# A lower bound from local energies: 8 electrons in 6 orbitals of N-methylacetamide

N-methylacetamide (C₃H₇NO, SMILES CNC(C)=O, with its heavy atoms numbered from the left). Its heavy atoms lie in the xy plane. Bond lengths in Å: C3–O 1.21; N–H9 1.01. We keep 8 electrons in 6 atom-centred combinations of RHF/6-31G orbitals, and freeze the other 32. They are 1 = sp(N→H9), 2 = s(H9), 3 = pz(C3), 4 = pz(O), 5 = p(O), 6 = pz(N). Only the Coulomb integrals (pp|qq) and the larger exchange integrals (pq|pq) are kept, and the mean field of the others is included in h. Off-diagonal elements of h that are smaller than 30 millihartree are dropped.

H = Σ h_pq E_pq + ½ Σ (pq|rs) (E_pq E_rs − δ_qr E_ps), where E_pq = a†_p↑ a_q↑ + a†_p↓ a_q↓. It is defined by these rounded integrals, in units of 5 millihartree, with h_pq = h_qp and (pq|rs) = (qp|rs) = (rs|pq). Any others are zero.
h11 = −695, h22 = −476, h33 = −543, h44 = −656, h55 = −659, h66 = −631, h12 = −89, h15 = −6, h34 = −36, h36 = −29
(11|11) = 190, (11|22) = 106, (11|33) = 65, (11|44) = 42, (11|55) = 44, (11|66) = 140, (22|22) = 160, (22|33) = 47, (22|44) = 32, (22|55) = 33, (22|66) = 81, (33|33) = 130, (33|44) = 74, (33|55) = 73, (33|66) = 67, (44|44) = 160, (44|55) = 138, (44|66) = 44, (55|55) = 148, (55|66) = 46, (66|66) = 137
(16|16) = 15, (45|45) = 8

Proved bounds are rounded outwards, and the gaps between them come from the printed numbers. Means, estimates and other approximate numbers below are rounded one at a time, so a list of them can miss its exact total in the last digit, and one that shows as zero may just be small. The bounds and gains that are used to compare choices come from unrounded coefficients, so a proof with rounded ones can differ from them. Choices that are combined are tuned again together, so their gains do not simply add.

The aim is to bound the lowest energy E with four up and four down electrons from below, using only a guess at the sizes of the ground state's amplitudes.

## A trial state

For an upper bound use a Gutzwiller state ψ. Start from the determinant with these molecular orbitals, given as unnormalized combinations of orbitals 1 to 6:
two electrons in each of (50, 41, 0, 0, 0, 0), (0, 0, 19, 50, 0, −1), (0, −1, 0, 0, 50, 0) and (0, 0, 11, −4, 0, 50)
Expand it in occupations of the original orbitals, and multiply each term by g_p for every doubly occupied p, with g = (0.9, 0.75, 0.9, 0.5, 1, 0.6).
Let z1 be the number of electrons in orbital 1 minus one, m1 its up electrons minus its down electrons, and so on. Summing exactly over the determinants of ψ gives, after rounding,
⟨z⟩ ≈ (0.23, −0.23, −0.27, 0.46, 1.00, 0.81)
⟨z²⟩ ≈ (0.44, 0.44, 0.45, 0.51, 1.00, 0.81)
The off-diagonal elements of h contribute −255.43 to its energy and the rest of H −2864.58, both rounded up, so E ≤ −3120.01.

## One square for each pair of determinants

Choose any positive number u_I for each determinant I. If H connects I and J by the element t, take the vector v = u_J |I⟩ ± u_I |J⟩, with the sign of t. The nonnegative operator |t| v v†/(u_I u_J) has that same element, and has |t| u_J/u_I and |t| u_I/u_J on its diagonal. Subtracting one of these for every such pair leaves a diagonal operator, with the values
e_I = H_II − Σ_J |H_IJ| u_J/u_I, summed over J ≠ I.
So E is at least the lowest of these local energies, which is Barta's inequality. The off-diagonal elements of H are the h_pq, for an electron that moves between p and q, and the exchange integrals (pq|pq), for two opposite spins that change places or a pair that moves. Measure the local energies from −2898, the lowest H_II, and write a determinant by what each orbital holds.

Taking every u = 1 gives Gershgorin's bound.

The lowest local energies are those of these determinants, and of any with the same sum:
|↑↓↑↓22⟩: 0 − 2·89 − 2·36 − 29 − 6 = −285
|↑↓0222⟩: 11 − 2·89 − 2·36 − 2·29 − 6 = −303
|200222⟩: 21 − 2·89 − 2·36 − 2·29 = −287
So E ≥ −2898 − 303 = −3201. The mean local energy, weighted by u², is about −23.56.
That mean is the energy of u itself when the signs are ignored, so no choice of u can give a bound above it.

## Improving the guess

Raising u for a determinant raises its own local energy and lowers its neighbours'. So u should grow where the local energy is lowest. Take u to be a product of factors g^f, like a Jastrow factor, where each f is a simple function of the occupations. These are the families to try:
- each orbital's charge: z1, z2, z3, z4, z5, z6
- Gutzwiller factors: z1², z2², z3², z4², z5², z6²
- spins across the strong hops: m1 m2, m3 m4, m3 m6
- charges across the strong hops: z1 z2, z3 z4, z3 z6
- both ends of a strong hop charged: z1² z2², z3² z4², z3² z6²
- other pairs of charges: z1 z3, z1 z6, z2 z3, z2 z6, z3 z5, z4 z5
- other coupled spins: m1 m5, m1 m6, m4 m5
A family is promising if it accounts for much of the variation in the local energy. So each round shows the share of its variance, weighted by u², that a least-squares fit gains from the family. But the bound depends only on the lowest local energies, so a family helps only if it tells those determinants from their neighbours. The last column is the lowest local energy with that family added, when all the g are tuned to make it highest (computed, not proved). We take the best by that column, for up to four rounds. After each choice we tune the g with a preference for values near 1, round them, and then adjust them in steps of 0.01 to raise the bound. That preference, as well as the rounding, can leave the bound below the value in the table.

## Round 1

| family | share of the variance | lowest local energy |
| --- | --- | --- |
| each orbital's charge | 52% | −263.7 |
| Gutzwiller factors | 24% | −267.3 |
| spins across the strong hops | 14% | −281.8 |
| charges across the strong hops | 38% | −275.6 |
| both ends of a strong hop charged | 13% | −283.5 |
| other pairs of charges | 16% | −266.2 |
| other coupled spins | 0% | −303.0 |

Take each orbital's charge. Tuning, rounding and adjusting the g gives
u = 0.72^(z1) · 0.66^(z2) · 0.62^(z3) · 0.67^(z4) · 3.32^(z5) · 1.55^(z6)

The lowest local energies are those of these determinants, and of any with the same sum, where the ratios are shown rounded:
|↑↓↑↓22⟩: 0 − 89·1.0909 − 89·0.9167 − 36·1.0806 − 36·0.9254 − 29·0.4000 − 6·0.2169 ≈ −263.79
|↑↓↑22↓⟩: 49 − 89·1.0909 − 89·0.9167 − 29·2.5000 − 36·0.9254 − 15·1.0000 − 29·0.4000 − 6·0.2169 ≈ −263.39
|↑↓2202⟩: 139 − 8·24.554244 − 89·1.090909 − 89·0.916667 − 6·4.611111 ≈ −263.77
So E ≥ −2898 − 263.8 = −3161.8. The mean local energy, weighted by u², is about −86.32.

## Round 2

| family | share of the variance | lowest local energy |
| --- | --- | --- |
| Gutzwiller factors | 16% | −231.6 |
| spins across the strong hops | 30% | −233.8 |
| charges across the strong hops | 33% | −234.0 |
| both ends of a strong hop charged | 3% | −234.2 |
| other pairs of charges | 36% | −262.1 |
| other coupled spins | 0% | −263.7 |

Take Gutzwiller factors. Tuning, rounding and adjusting the g gives
u = 0.76^(z1) · 0.6^(z2) · 0.6^(z3) · 1.15^(z4) · 2.37^(z5) · 1.3^(z6) · 1.17^(z1²) · 0.72^(z2²) · 0.93^(z3²) · 0.76^(z4²) · 2.02^(z5²) · 0.85^(z6²)

The lowest local energies are those of these determinants, and of any with the same sum, where the ratios are shown rounded:
|20↑22↓⟩: 18 − 178·0.9372 − 29·1.7128 − 36·0.6384 − 29·0.3648 ≈ −232.05
|200222⟩: 21 − 178·0.93717 − 72·0.73817 − 58·0.58386 ≈ −232.83
|202↑2↓⟩: 48 − 178·0.93717 − 29·1.98029 − 36·1.56631 ≈ −232.63
So E ≥ −2898 − 232.83 = −3130.83. The mean local energy, weighted by u², is about −115.58.

## Round 3

| family | share of the variance | lowest local energy |
| --- | --- | --- |
| spins across the strong hops | 28% | −231.2 |
| charges across the strong hops | 54% | −230.5 |
| both ends of a strong hop charged | 11% | −231.2 |
| other pairs of charges | 46% | −223.7 |
| other coupled spins | 2% | −231.3 |

Take other pairs of charges. Tuning, rounding and adjusting the g gives
u = 0.76^(z1) · 0.53^(z2) · 0.63^(z3) · 1.03^(z4) · 2.24^(z5) · 1.71^(z6) · 0.92^(z1²) · 0.9^(z2²) · 0.96^(z3²) · 0.72^(z4²) · 1.96^(z5²) · 0.8^(z6²) · 1.4^(z1 z3) · 1.02^(z1 z6) · 1.44^(z2 z3) · 1.16^(z2 z6) · 0.89^(z3 z5) · 1.03^(z4 z5)

The lowest local energies are those of these determinants, and of any with the same sum, where the ratios are shown rounded:
|20↑↓22⟩: 18 − 178·0.95783 − 36·1.34519 − 36·0.35516 − 29·0.43505 ≈ −226.32
|20↑22↓⟩: 18 − 178·0.84223 − 29·2.11838 − 36·0.68511 − 29·0.27843 ≈ −226.09
|2↑2↓20⟩: 72 − 58·2.8932 − 89·0.6170 − 15·2.5829 − 36·1.0136 ≈ −225.95
So E ≥ −2898 − 226.33 = −3124.33. The mean local energy, weighted by u², is about −139.52.

## Round 4

| family | share of the variance | lowest local energy |
| --- | --- | --- |
| spins across the strong hops | 34% | −223.6 |
| charges across the strong hops | 18% | −223.6 |
| both ends of a strong hop charged | 9% | −223.6 |
| other coupled spins | 1% | −223.7 |

None of these beats the previous table's best by more than 2 millihartree, so stop.

## Where the slack is

The bound is about 4.32 below the upper bound. In ψ the squares account for 1.91 of that, and local energies above the lowest for 2.41. A perfect u would give about −3120.50 (computed, not proved), which is the lowest energy if every off-diagonal element of H is made negative. That is E itself, to these digits, so the fermions' signs cost nothing here.

## Result

So −3124.33 ≤ E ≤ −3120.01 is proved for this Hamiltonian. The window is 4.32 wide (about 22 millihartree). Diagonalizing in floating point gives E ≈ −3120.50, which isn't part of the proof.

# The same method for 8 electrons in 6 orbitals of N-methylacetamide with its N–H9 bond stretched to 1.20 Å

N-methylacetamide (C₃H₇NO, SMILES CNC(C)=O, with its heavy atoms numbered from the left), with its N–H9 bond stretched from 1.01 to 1.20 Å. Its heavy atoms lie in the xy plane. Bond lengths in Å: C3–O 1.21. We keep 8 electrons in 6 atom-centred combinations of RHF/6-31G orbitals, and freeze the other 32. They are 1 = sp(N→H9), 2 = s(H9), 3 = pz(C3), 4 = pz(O), 5 = p(O), 6 = pz(N). Only the Coulomb integrals (pp|qq) and the larger exchange integrals (pq|pq) are kept, and the mean field of the others is included in h. Off-diagonal elements of h that are smaller than 30 millihartree are dropped.

H = Σ h_pq E_pq + ½ Σ (pq|rs) (E_pq E_rs − δ_qr E_ps), where E_pq = a†_p↑ a_q↑ + a†_p↓ a_q↓. It is defined by these rounded integrals, in units of 5 millihartree, with h_pq = h_qp and (pq|rs) = (qp|rs) = (rs|pq). Any others are zero.
h11 = −672, h22 = −459, h33 = −540, h44 = −655, h55 = −658, h66 = −620, h12 = −66, h15 = −7, h34 = −36, h36 = −29
(11|11) = 179, (11|22) = 95, (11|33) = 64, (11|44) = 42, (11|55) = 44, (11|66) = 136, (22|22) = 152, (22|33) = 45, (22|44) = 31, (22|55) = 32, (22|66) = 74, (33|33) = 130, (33|44) = 74, (33|55) = 73, (33|66) = 67, (44|44) = 160, (44|55) = 138, (44|66) = 44, (55|55) = 148, (55|66) = 46, (66|66) = 138
(16|16) = 14, (45|45) = 8

The aim is to bound the lowest energy E with four up and four down electrons from below, using only a guess at the sizes of the ground state's amplitudes.

## A trial state

For an upper bound use a Gutzwiller state ψ. Start from the determinant with these molecular orbitals, given as unnormalized combinations of orbitals 1 to 6:
two electrons in each of (10, 9, 0, 0, 0, 0), (0, 0, 8, 20, 0, −1), (0, −1, 0, 0, 20, 0) and (0, 0, 2, −1, 0, 10)
Expand it in occupations of the original orbitals, and multiply each term by g_p for every doubly occupied p, with g = (0.9, 0.65, 0.9, 0.5, 1, 0.6).
Summing exactly over the determinants of ψ gives, after rounding,
⟨z⟩ ≈ (0.20, −0.20, −0.24, 0.42, 1.00, 0.83)
⟨z²⟩ ≈ (0.40, 0.40, 0.43, 0.48, 1.00, 0.83)
The off-diagonal elements of h contribute −210.562 to its energy and the rest of H −2830.918, both rounded up, so E ≤ −3041.48.

## One square for each pair of determinants

The off-diagonal elements of H are the h_pq, for an electron that moves between p and q, and the exchange integrals (pq|pq), for two opposite spins that change places or a pair that moves. Measure the local energies from −2867, the lowest H_II, and write a determinant by what each orbital holds.

Taking every u = 1 gives Gershgorin's bound.

The lowest local energies are those of these determinants, and of any with the same sum:
|↑↓↑↓22⟩: 0 − 2·66 − 2·36 − 29 − 7 = −240
|↑↓0222⟩: 11 − 2·66 − 2·36 − 2·29 − 7 = −258
|200222⟩: 38 − 2·66 − 2·36 − 2·29 = −224
So E ≥ −2867 − 258 = −3125. The mean local energy, weighted by u², is about −8.95.

## Improving the guess

Take u to be a product of factors g^f, like a Jastrow factor, where each f is a simple function of the occupations. These are the families to try:
- each orbital's charge: z1, z2, z3, z4, z5, z6
- Gutzwiller factors: z1², z2², z3², z4², z5², z6²
- spins across the strong hops: m1 m2, m3 m4, m3 m6
- charges across the strong hops: z1 z2, z3 z4, z3 z6
- both ends of a strong hop charged: z1² z2², z3² z4², z3² z6²
- other pairs of charges: z1 z3, z1 z6, z2 z6, z3 z5, z4 z5, z5 z6
- other coupled spins: m1 m5, m1 m6, m4 m5
The last column is the lowest local energy with that family added, when all the g are tuned to make it highest (computed, not proved).

## Round 1

| family | share of the variance | lowest local energy |
| --- | --- | --- |
| each orbital's charge | 50% | −218.0 |
| Gutzwiller factors | 25% | −214.9 |
| spins across the strong hops | 12% | −229.2 |
| charges across the strong hops | 33% | −223.8 |
| both ends of a strong hop charged | 15% | −230.7 |
| other pairs of charges | 21% | −218.6 |
| other coupled spins | 0% | −258.0 |

Take Gutzwiller factors. Tuning, rounding and adjusting the g gives
u = 1.03^(z1²) · 0.87^(z2²) · 0.79^(z3²) · 1.44^(z4²) · 3.75^(z5²) · 1.72^(z6²)

The lowest local energies are those of these determinants, and of any with the same sum, where the ratios are shown rounded:
|↑↓↑↓22⟩: 0 − 132·0.89610 − 72·1.13760 − 29·0.45930 − 7·0.27467 ≈ −215.43
|2↑↑↓2↓⟩: 1 − 72·1.1376 − 58·1.3588 − 66·0.8447 ≈ −215.47
|200222⟩: 38 − 132·1.11595 − 72·0.87904 − 58·0.73594 ≈ −215.28
So E ≥ −2867 − 215.47 = −3082.47. The mean local energy, weighted by u², is about −4.59.

## Round 2

| family | share of the variance | lowest local energy |
| --- | --- | --- |
| each orbital's charge | 36% | −185.7 |
| spins across the strong hops | 5% | −214.6 |
| charges across the strong hops | 37% | −197.7 |
| both ends of a strong hop charged | 1% | −214.6 |
| other pairs of charges | 22% | −198.1 |
| other coupled spins | 0% | −214.6 |

Take each orbital's charge. Tuning, rounding and adjusting the g gives
u = 1.07^(z1²) · 0.75^(z2²) · 0.93^(z3²) · 0.76^(z4²) · 1.92^(z5²) · 0.96^(z6²) · 0.78^(z1) · 0.62^(z2) · 0.62^(z3) · 1.18^(z4) · 2.39^(z5) · 1.2^(z6)

The lowest local energies are those of these determinants, and of any with the same sum, where the ratios are shown rounded:
|↑↓↑↓22⟩: 0 − 66·1.0096 − 36·1.3452 − 66·0.6379 − 29·0.5005 − 36·0.3714 − 7·0.1819 ≈ −186.32
|↑↓↑2↓2⟩: 9 − 66·1.00960 − 7·6.29489 − 66·0.63788 − 36·0.64295 − 29·0.50052 − 7·0.67047 ≈ −186.15
|20↑22↓⟩: 31 − 132·0.9905 − 29·1.7280 − 36·0.6430 − 29·0.4613 ≈ −186.38
So E ≥ −2867 − 186.39 = −3053.39. The mean local energy, weighted by u², is about −90.99.

## Round 3

| family | share of the variance | lowest local energy |
| --- | --- | --- |
| spins across the strong hops | 27% | −185.2 |
| charges across the strong hops | 57% | −184.4 |
| both ends of a strong hop charged | 12% | −185.2 |
| other pairs of charges | 21% | −177.8 |
| other coupled spins | 2% | −185.4 |

Take other pairs of charges. Tuning, rounding and adjusting the g gives
u = 0.97^(z1²) · 0.81^(z2²) · 0.95^(z3²) · 0.73^(z4²) · 1.62^(z5²) · 0.97^(z6²) · 0.86^(z1) · 0.6^(z2) · 0.62^(z3) · 1.29^(z4) · 1.98^(z5) · 1.21^(z6) · 0.96^(z1 z3) · 0.71^(z1 z6) · 0.84^(z2 z6) · 1.04^(z3 z5) · 0.94^(z4 z5) · 1.26^(z5 z6)

The lowest local energies are those of these determinants, and of any with the same sum, where the ratios are shown rounded:
|↑↓↑↓22⟩: 0 − 66·0.9519 − 36·1.3042 − 66·0.6485 − 36·0.3688 − 29·0.4142 − 7·0.1465 ≈ −178.89
|20↑↓22⟩: 35 − 132·1.05055 − 36·1.35853 − 29·0.47045 − 36·0.35402 ≈ −178.97
|↑↓↑22↓⟩: 47 − 66·1.126 − 29·2.179 − 66·0.548 − 36·0.692 − 14·1.000 − 29·0.390 − 7·0.277 ≈ −178.84
So E ≥ −2867 − 178.97 = −3045.97. The mean local energy, weighted by u², is about −77.79.

## Round 4

| family | share of the variance | lowest local energy |
| --- | --- | --- |
| spins across the strong hops | 16% | −177.5 |
| charges across the strong hops | 31% | −176.3 |
| both ends of a strong hop charged | 2% | −177.4 |
| other coupled spins | 1% | −177.8 |

Take charges across the strong hops. Tuning, rounding and adjusting the g gives
u = 0.7^(z1²) · 0.7^(z2²) · 0.68^(z3²) · 0.72^(z4²) · 1.86^(z5²) · 0.76^(z6²) · 0.91^(z1) · 0.62^(z2) · 0.84^(z3) · 0.99^(z4) · 1.86^(z5) · 1.15^(z6) · 0.96^(z1 z3) · 0.77^(z1 z6) · 0.91^(z2 z6) · 0.94^(z3 z5) · 1.05^(z4 z5) · 1.5^(z5 z6) · 0.63^(z1 z2) · 0.71^(z3 z4) · 0.7^(z3 z6)

The lowest local energies are those of these determinants, and of any with the same sum, where the ratios are shown rounded:
|↑↓↑↓22⟩: 0 − 66·0.9659 − 36·1.2969 − 66·0.6263 − 36·0.3667 − 29·0.4096 − 7·0.0945 ≈ −177.51
|02↑↓22⟩: 106 − 132·1.5968 − 36·1.2450 − 36·0.3819 − 29·0.3610 − 14·0.1334 − 14·0.1215 ≈ −177.38
|020222⟩: 125 − 132·1.6633 − 72·0.8032 − 58·0.3880 − 14·0.1133 − 14·0.0709 ≈ −177.47
So E ≥ −2867 − 177.52 = −3044.52. The mean local energy, weighted by u², is about −121.17.

## Where the slack is

The bound is about 3.04 below the upper bound. In ψ the squares account for 1.77 of that, and local energies above the lowest for 1.27. A perfect u would give about −3042.21 (computed, not proved), which is the lowest energy if every off-diagonal element of H is made negative. That is E itself, to these digits, so the fermions' signs cost nothing here.

## Result

So −3044.52 ≤ E ≤ −3041.48 is proved for this Hamiltonian. The window is 3.04 wide (about 15 millihartree). Diagonalizing in floating point gives E ≈ −3042.21, which isn't part of the proof.

# The same method for 8 electrons in 6 orbitals of N-methylacetamide with its N–H9 bond stretched to 1.75 Å

N-methylacetamide (C₃H₇NO, SMILES CNC(C)=O, with its heavy atoms numbered from the left), with its N–H9 bond stretched from 1.01 to 1.75 Å. Its heavy atoms lie in the xy plane. Bond lengths in Å: C3–O 1.21. We keep 8 electrons in 6 atom-centred combinations of RHF/6-31G orbitals, and freeze the other 32. They are 1 = sp(N→H9), 2 = s(H9), 3 = pz(C3), 4 = pz(O), 5 = p(O), 6 = pz(N). Only the Coulomb integrals (pp|qq) and the larger exchange integrals (pq|pq) are kept, and the mean field of the others is included in h. Off-diagonal elements of h that are smaller than 30 millihartree are dropped.

H = Σ h_pq E_pq + ½ Σ (pq|rs) (E_pq E_rs − δ_qr E_ps), where E_pq = a†_p↑ a_q↑ + a†_p↓ a_q↓. It is defined by these rounded integrals, in units of 5 millihartree, with h_pq = h_qp and (pq|rs) = (qp|rs) = (rs|pq). Any others are zero.
h11 = −621, h22 = −400, h33 = −534, h44 = −653, h55 = −655, h66 = −597, h12 = −29, h15 = −8, h34 = −36, h36 = −29
(11|11) = 155, (11|22) = 71, (11|33) = 64, (11|44) = 43, (11|55) = 44, (11|66) = 128, (22|22) = 133, (22|33) = 39, (22|44) = 28, (22|55) = 29, (22|66) = 58, (33|33) = 130, (33|44) = 74, (33|55) = 73, (33|66) = 67, (44|44) = 161, (44|55) = 138, (44|66) = 44, (55|55) = 147, (55|66) = 46, (66|66) = 139
(16|16) = 11, (45|45) = 8

The aim is to bound the lowest energy E with four up and four down electrons from below, using only a guess at the sizes of the ground state's amplitudes.

## A trial state

For an upper bound use a Gutzwiller state ψ. Start from the determinant with these molecular orbitals, given as unnormalized combinations of orbitals 1 to 6:
two electrons in each of (4, 5, 0, 0, 0, 0), (0, 0, 2, 5, 0, 0), (0, −1, 0, 0, 10, 0) and (0, 0, 2, −1, 0, 10)
Expand it in occupations of the original orbitals, and multiply each term by g_p for every doubly occupied p, with g = (0.8, 0.4, 0.9, 0.5, 0.9, 0.6).
Summing exactly over the determinants of ψ gives, after rounding,
⟨z⟩ ≈ (0.06, −0.06, −0.26, 0.44, 0.99, 0.82)
⟨z²⟩ ≈ (0.25, 0.25, 0.44, 0.49, 0.99, 0.83)
The off-diagonal elements of h contribute −135.476 to its energy and the rest of H −2746.354, both rounded up, so E ≤ −2881.83.

## One square for each pair of determinants

The off-diagonal elements of H are the h_pq, for an electron that moves between p and q, and the exchange integrals (pq|pq), for two opposite spins that change places or a pair that moves. Measure the local energies from −2783, the lowest H_II, and write a determinant by what each orbital holds.

Taking every u = 1 gives Gershgorin's bound.

The lowest local energies are those of these determinants, and of any with the same sum:
|2↑↑↓2↓⟩: 0 − 3·29 − 2·36 = −159
|↑↓↑↓22⟩: 3 − 3·29 − 2·36 − 8 = −164
|↑↓0222⟩: 15 − 4·29 − 2·36 − 8 = −181
So E ≥ −2783 − 181 = −2964. The mean local energy, weighted by u², is about 22.40.

## Improving the guess

Take u to be a product of factors g^f, like a Jastrow factor, where each f is a simple function of the occupations. These are the families to try:
- each orbital's charge: z1, z2, z3, z4, z5, z6
- Gutzwiller factors: z1², z2², z3², z4², z5², z6²
- spins across the strong hops: m1 m2, m3 m4, m3 m6
- charges across the strong hops: z1 z2, z3 z4, z3 z6
- both ends of a strong hop charged: z1² z2², z3² z4², z3² z6²
- other pairs of charges: z1 z3, z1 z6, z2 z6, z3 z5, z4 z5, z5 z6
- other coupled spins: m1 m5, m1 m6, m4 m5
The last column is the lowest local energy with that family added, when all the g are tuned to make it highest (computed, not proved).

## Round 1

| family | share of the variance | lowest local energy |
| --- | --- | --- |
| each orbital's charge | 48% | −153.7 |
| Gutzwiller factors | 29% | −148.9 |
| spins across the strong hops | 9% | −156.6 |
| charges across the strong hops | 23% | −158.7 |
| both ends of a strong hop charged | 18% | −158.3 |
| other pairs of charges | 22% | −159.0 |
| other coupled spins | 1% | −181.0 |

Take Gutzwiller factors. Tuning, rounding and adjusting the g gives
u = 1.21^(z1²) · 0.52^(z2²) · 1.03^(z3²) · 1.02^(z4²) · 2.69^(z5²) · 1.02^(z6²)

The lowest local energies are those of these determinants, and of any with the same sum, where the ratios are shown rounded:
|2↑↑↓2↓⟩: 0 − 130·1.0506 − 29·0.4298 ≈ −149.04
|↑↓0222⟩: 15 − 130·0.9518 − 58·0.6292 − 8·0.4498 ≈ −148.83
|200222⟩: 67 − 130·0.952 − 58·1.589 ≈ −148.92
So E ≥ −2783 − 149.05 = −2932.05. The mean local energy, weighted by u², is about 6.99.

## Round 2

| family | share of the variance | lowest local energy |
| --- | --- | --- |
| each orbital's charge | 37% | −122.2 |
| spins across the strong hops | 4% | −131.7 |
| charges across the strong hops | 34% | −116.4 |
| both ends of a strong hop charged | 1% | −131.7 |
| other pairs of charges | 22% | −129.7 |
| other coupled spins | 0% | −147.7 |

Take charges across the strong hops. Tuning, rounding and adjusting the g gives
u = 0.93^(z1²) · 0.41^(z2²) · 0.5^(z3²) · 0.78^(z4²) · 2.46^(z5²) · 0.92^(z6²) · 0.61^(z1 z2) · 0.49^(z3 z4) · 0.6^(z3 z6)

The lowest local energies are those of these determinants, and of any with the same sum, where the ratios are shown rounded:
|↑↓↑↓22⟩: 3 − 36·1.3265 − 58·0.6251 − 36·0.4776 − 29·0.5435 − 8·0.3780 ≈ −116.99
|20↑22↓⟩: 55 − 58·1.5998 − 29·1.5646 − 36·0.6410 − 29·0.3757 ≈ −117.13
|200222⟩: 67 − 58·1.59979 − 72·0.75385 − 58·0.63913 ≈ −117.13
So E ≥ −2783 − 117.14 = −2900.14. The mean local energy, weighted by u², is about −53.48.

## Round 3

| family | share of the variance | lowest local energy |
| --- | --- | --- |
| each orbital's charge | 18% | −110.5 |
| spins across the strong hops | 14% | −114.7 |
| both ends of a strong hop charged | 1% | −114.5 |
| other pairs of charges | 20% | −111.7 |
| other coupled spins | 2% | −116.2 |

Take each orbital's charge. Tuning, rounding and adjusting the g gives
u = 0.88^(z1²) · 0.45^(z2²) · 0.53^(z3²) · 0.69^(z4²) · 1.26^(z5²) · 0.96^(z6²) · 0.65^(z1 z2) · 0.52^(z3 z4) · 0.63^(z3 z6) · 0.86^(z1) · 0.73^(z2) · 0.89^(z3) · 1.05^(z4) · 1.7^(z5) · 1.01^(z6)

The lowest local energies are those of these determinants, and of any with the same sum, where the ratios are shown rounded:
|2↑↑↓2↓⟩: 0 − 36·0.82970 − 29·0.91651 − 36·0.59610 − 29·0.71166 − 29·0.43406 ≈ −111.13
|↑↓0222⟩: 15 − 72·0.75931 − 58·0.56737 − 29·0.71772 − 29·0.51714 − 8·0.35331 ≈ −111.22
|220220⟩: 117 − 72·1.9131 − 11·8.2250 ≈ −111.22
So E ≥ −2783 − 111.22 = −2894.22. The mean local energy, weighted by u², is about −64.84.

## Round 4

| family | share of the variance | lowest local energy |
| --- | --- | --- |
| spins across the strong hops | 28% | −110.1 |
| both ends of a strong hop charged | 1% | −110.1 |
| other pairs of charges | 16% | −102.5 |
| other coupled spins | 3% | −110.4 |

Take other pairs of charges. Tuning, rounding and adjusting the g gives
u = 0.78^(z1²) · 0.47^(z2²) · 0.54^(z3²) · 0.65^(z4²) · 1.63^(z5²) · 0.81^(z6²) · 0.64^(z1 z2) · 0.51^(z3 z4) · 0.63^(z3 z6) · 0.96^(z1) · 0.68^(z2) · 0.79^(z3) · 1.1^(z4) · 1.75^(z5) · 1.02^(z6) · 0.94^(z1 z3) · 0.65^(z1 z6) · 0.82^(z2 z6) · 1.13^(z3 z5) · 0.96^(z4 z5) · 1.36^(z5 z6)

The lowest local energies are those of these determinants, and of any with the same sum, where the ratios are shown rounded:
|2↑↑↓2↓⟩: 0 − 36·0.866 − 29·0.746 − 36·0.547 − 29·0.646 − 29·0.427 ≈ −103.62
|↑↓↑↓22⟩: 3 − 36·1.292 − 29·0.641 − 29·0.512 − 36·0.367 − 29·0.429 − 8·0.125 ≈ −103.60
|202220⟩: 178 − 58·3.7008 − 58·1.0428 − 11·0.5713 ≈ −103.41
So E ≥ −2783 − 103.62 = −2886.62. The mean local energy, weighted by u², is about −68.43.

## Where the slack is

The bound is about 4.79 below the upper bound. In ψ the squares account for 2.13 of that, and local energies above the lowest for 2.66. A perfect u would give about −2882.80 (computed, not proved), which is the lowest energy if every off-diagonal element of H is made negative. That is E itself, to these digits, so the fermions' signs cost nothing here.

## Result

So −2886.62 ≤ E ≤ −2881.83 is proved for this Hamiltonian. The window is 4.79 wide (about 24 millihartree). Diagonalizing in floating point gives E ≈ −2882.80, which isn't part of the proof.